A heptomino in the magnetic field B = 3

· ■ ■ ·
■ ■ ■ ■
■ · · ·

These unit squares have the origin at the picture's lower left corner. Bound the lowest eigenvalue λ₁ of the continuum (−i∇ − A)², with curl A = B and hard walls.

Bounds, including that on |A|, are rounded outwards (lower ones down, upper ones up). Percentages come from the printed bounds.

The flux is 3×7/2π = 3.34 quanta. Take A = B(−0.6y + 0.9, 0.4x − 0.6).

hull corner | A/B | squared
(3, 3) | (−0.9, 0.6) | 1.17
(1, 3) | (−0.9, −0.2) | 0.85
(0, 2) | (−0.3, −0.6) | 0.45
(0, 0) | (0.9, −0.6) | 1.17
(1, 0) | (0.9, −0.2) | 0.85
(4, 1) | (0.3, 1) | 1.09
(4, 2) | (−0.3, 1) | 1.09

So |A| ≤ 1.09B, and by the triangle inequality no √λₙ moves faster than 1.09 per unit of B. If the bound so carried for level n exceeds Ritz value n − 1, Lehmann–Goerisch restores tight lower bounds below n. Each step thus spends at least one level. At B = 0, where Lehmann–Goerisch starts the chain from Liu's bound on a higher level, 4.4850 ≤ λ₁ ≤ 4.4854. Each row carries one bound to the next field, checks it against the Ritz value below it, and encloses λ₁ there.

at the old B | new B | carried bound | Ritz | λ₁
λ₂₇ ≥ 63.61 | 0.12 | (√63.61 − 0.1308)² ≥ 61.54 | λ₂₆ ≤ 60.20 | 4.486 to 4.487
λ₂₆ ≥ 59.70 | 0.16 | (√59.70 − 0.0436)² ≥ 59.02 | λ₂₅ ≤ 58.27 | 4.486 to 4.488
λ₂₅ ≥ 57.76 | 0.18 | (√57.76 − 0.0218)² ≥ 57.42 | λ₂₄ ≤ 56.44 | 4.487 to 4.488
λ₂₄ ≥ 55.87 | 0.24 | (√55.87 − 0.0654)² ≥ 54.89 | λ₂₃ ≤ 54.13 | 4.489 to 4.490
λ₂₃ ≥ 53.62 | 0.48 | (√53.62 − 0.2616)² ≥ 49.85 | λ₂₂ ≤ 49.55 | 4.501 to 4.502
λ₂₁ ≥ 49.03 | 0.56 | (√49.03 − 0.0872)² ≥ 47.81 | λ₂₀ ≤ 47.50 | 4.506 to 4.508
λ₂₀ ≥ 47.15 | 0.64 | (√47.15 − 0.0872)² ≥ 45.96 | λ₁₉ ≤ 45.60 | 4.513 to 4.514
λ₁₉ ≥ 45.41 | 0.68 | (√45.41 − 0.0436)² ≥ 44.82 | λ₁₈ ≤ 44.57 | 4.517 to 4.518
λ₁₈ ≥ 44.24 | 0.76 | (√44.24 − 0.0872)² ≥ 43.08 | λ₁₇ ≤ 42.65 | 4.525 to 4.526
λ₁₇ ≥ 42.44 | 0.84 | (√42.44 − 0.0872)² ≥ 41.31 | λ₁₆ ≤ 41.02 | 4.534 to 4.535
λ₁₅ ≥ 40.01 | 1.06 | (√40.01 − 0.2398)² ≥ 37.03 | λ₁₄ ≤ 36.58 | 4.563 to 4.564
λ₁₄ ≥ 36.40 | 1.3 | (√36.40 − 0.2616)² ≥ 33.31 | λ₁₃ ≤ 33.05 | 4.602 to 4.604
λ₁₃ ≥ 32.83 | 1.44 | (√32.83 − 0.1526)² ≥ 31.10 | λ₁₂ ≤ 30.82 | 4.629 to 4.630
λ₁₂ ≥ 30.62 | 1.58 | (√30.62 − 0.1526)² ≥ 28.95 | λ₁₁ ≤ 28.80 | 4.658 to 4.660
λ₁₁ ≥ 28.62 | 1.72 | (√28.62 − 0.1526)² ≥ 27.01 | λ₁₀ ≤ 26.88 | 4.690 to 4.692
λ₁₀ ≥ 26.69 | 1.8 | (√26.69 − 0.0872)² ≥ 25.79 | λ₉ ≤ 25.65 | 4.710 to 4.711
λ₉ ≥ 25.55 | 2.08 | (√25.55 − 0.3052)² ≥ 22.55 | λ₈ ≤ 22.41 | 4.784 to 4.786
λ₈ ≥ 22.30 | 2.42 | (√22.30 − 0.3706)² ≥ 18.93 | λ₇ ≤ 18.69 | 4.889 to 4.890
λ₇ ≥ 18.67 | 2.66 | (√18.67 − 0.2616)² ≥ 16.47 | λ₆ ≤ 16.29 | 4.972 to 4.973
λ₆ ≥ 16.24 | 2.72 | (√16.24 − 0.0654)² ≥ 15.71 | λ₅ ≤ 15.64 | 4.994 to 4.995
λ₅ ≥ 15.57 | 3 | (√15.57 − 0.3052)² ≥ 13.25 | λ₄ ≤ 12.93 | 5.10226 to 5.10267

After 21 steps with 1501 quintic functions (11 s), 5.10226 ≤ λ₁ ≤ 5.10267, a width of 0.066% of the magnetic shift, which is about 5.10267 − 4.4850 = 0.61767. Also 8.556 ≤ λ₂ ≤ 8.559 and 10.44 ≤ λ₃ ≤ 10.46. The Landau bound λ₁ ≥ B reaches 59% of λ₁, and the diamagnetic bound, which is the field-free 4.4850, reaches 88%. Uncertified, the field-free state has the position covariance C ≈ [0.193, 0.006; 0.006, 0.136], so its shift B² det C/tr C ≈ 0.717 in the best linear gauge is 1.16 times the true one.